Weighted clusters for the mixed-spin (1/2, 1) XXZ model on the dice lattice, Δ = 0.5

Spins 1/2 (A sites) and 1 (B sites) sit on the infinite dice lattice (the dual of the tiling 3.6.3.6). Its 2D cell has three sites (A, B1, B2), and B1(1,0) is B1 shifted by (1,0) cells. Each cell's six bonds are equivalent, with J = 1: A–B1, A–B1(1,0), A–B1(0,1), A–B2, A–B2(−1,0), A–B2(0,−1).
H = Σ J (SˣᵢSˣⱼ + SʸᵢSʸⱼ + Δ SᶻᵢSᶻⱼ) counts each bond once, with Δ = 0.5 and ħ = 1. Bound the ground-state energy per site, e.

Bounds are rounded outwards (lower ones down, upper ones up), and the levels in the term-by-term sum down. Gaps and percentages come from the printed numbers.

Let t be the mean of ⟨SˣSˣ + SʸSʸ⟩ over the bonds and z that of ⟨SᶻSᶻ⟩ over the bonds. Then e = 2t + z. One bond splits by its total Sᶻ, with levels −0.125 ± √0.515625, 0.25. Term by term, e ≥ −2 × 0.8431 = −1.6862.

Any state bounds e from above. These repeat a unit along the given cell vectors, perhaps with commuting or disjoint gates on top, so that interval arithmetic can evaluate them on the infinite lattice.
optimized unit | repeated by | e ≤
three unentangled spins | (1,0) (0,1) | −1 + 10⁻⁶
three spins with 6 commuting gates exp(−iθSᶻSᶻ), one a bond, in local axes | (1,0) (0,1) | −1.0840
one 11-site and one 10-site cluster | (3,−4) (1,1) | −1.0564
one 11-site and one 10-site cluster joined by seven 3-site gates | (3,−4) (1,1) | −1.0799

For Anderson's cluster bound, spread one cell's total couplings, 6 for t and 3 for z, over the matching terms in a cluster, to make an operator W. Averaged over its symmetry copies, ⟨W⟩ = 3e in the ground state, so e ≥ λ/3 for its lowest eigenvalue λ. The weights can be tuned, and other terms added with weights that cancel over equivalent places, since neither changes that average. These are six of 38 clusters tried with tuned weights, each the best trade-off of bound and simplicity in its size range, except V, picked as a weaker contrast:
I, A with two of its six neighbours: A, B2(−1,0), B2(0,−1)
II, A with four of its six neighbours: A, B2(−1,0), B2(0,−1), B1(1,0), B1(0,1)
III, A with five of its six neighbours: A, B1, B2(−1,0), B2(0,−1), B1(1,0), B1(0,1)
IV, A with its six neighbours: A, B1, B2, B1(1,0), B1(0,1), B2(−1,0), B2(0,−1)
V, a hexagon with three of its 13 neighbours: A, B1, A(−1,0), B1(−1,1), A(−1,1), B1(0,1), A(0,1), A(0,−1), A(−2,1)
VI, a bond with its seven neighbours and two further sites: A, B1, B2, B2(−1,0), B2(0,−1), A(−1,0), A(0,−1), B1(1,0), B1(0,1), A(1,0), A(0,1)

The table has certified lower bounds on e, with the number of free weights in brackets. The gap is from a row's best bound to the best trial state's energy, relative to that energy's magnitude, 1.0840.
cluster | sites | bonds | equal weights | tuned weights | added one- and two-site terms | added three-site terms | gap | seconds
I | 3 | 2 | −1.3562 | none free | none free | not run | 25% | <0.1
II | 5 | 4 | −1.1823 | none free | none free | none free | 9.1% | 0.1
III | 6 | 5 | −1.1466 | −1.1466 (4) | −1.1466 (15) | −1.1466 (52) | 5.8% | 0.3
IV | 7 | 6 | −1.1226 | none free | none free | none free | 3.6% | 0.1
V | 9 | 9 | −1.3363 | −1.2787 (2) | −1.2784 (4) | −1.2782 (6) | 18% | 0.7
VI | 11 | 14 | −1.2043 | −1.1164 (6) | −1.1151 (22) | not run | 2.9% | 8
On VI, tuned weights close 73% of the gap from −1.2043 and added one- and two-site terms 1.1%. The 7 sites of IV beat the 9 of V by 0.1556.

Number the sites of IV from 1 to 7. Equal weights put 1 for t on 1–2, 1–3, 1–4, 1–5, 1–6, 1–7; 0.5 for z on 1–2, 1–3, 1–4, 1–5, 1–6, 1–7. For total Sᶻ = 1/2, 3/2, 5/2, 7/2, 9/2, W's lowest levels are −3.3678, −3.3094, −3.1894, −3.0000, −2.7261, and no other sector goes below the least of them. Interval Cholesky factorization proves W ≥ −3.3678, so e ≥ −1.1226.

The best lower bound is the table's entry for VI with added one- and two-site terms, whose certificate isn't printed. So −1.1151 ≤ e ≤ −1.0840, which is 0.0840 to 0.1151 below the unentangled state's −1. Quantum Monte Carlo on 972 sites at temperature 1/20 gives an uncertified −1.0910 ± 0.0003, 77% of the way from the lower bound to the upper.
uncertified mean | optimum of cluster VI | best trial state | difference × coefficient in e
t | −0.5340 | −0.5158 | 0.0364
z | −0.0471 | −0.0524 | −0.0053
The last column adds up to 0.0311, which is cluster VI's gap.

Reusing cluster IV, without added terms, at other values of Δ gives these bounds, beside its uncertified means:
Δ | e ≥ | t | z
−0.1 | −1.0719 | −0.54 | −0.04
0.1 | −1.0885 | −0.54 | −0.04
0.3 | −1.1055 | −0.54 | −0.04
0.7 | −1.1401 | −0.54 | −0.04
0.9 | −1.1578 | −0.54 | −0.04
1.3 | −1.4325 | −0.13 | −0.45
Used as a trial state at another Δ, the original ground state has energy e + (2z)(Δ − 0.5), which can't be below that row's bound. Since e ≤ −1.0840, Δ = 0.9 gives z ≥ (−1.1578 + 1.0840)/0.8 ≥ −0.093 and Δ = −0.1 gives z ≤ (−1.0719 + 1.0840)/(−1.2) ≤ −0.010.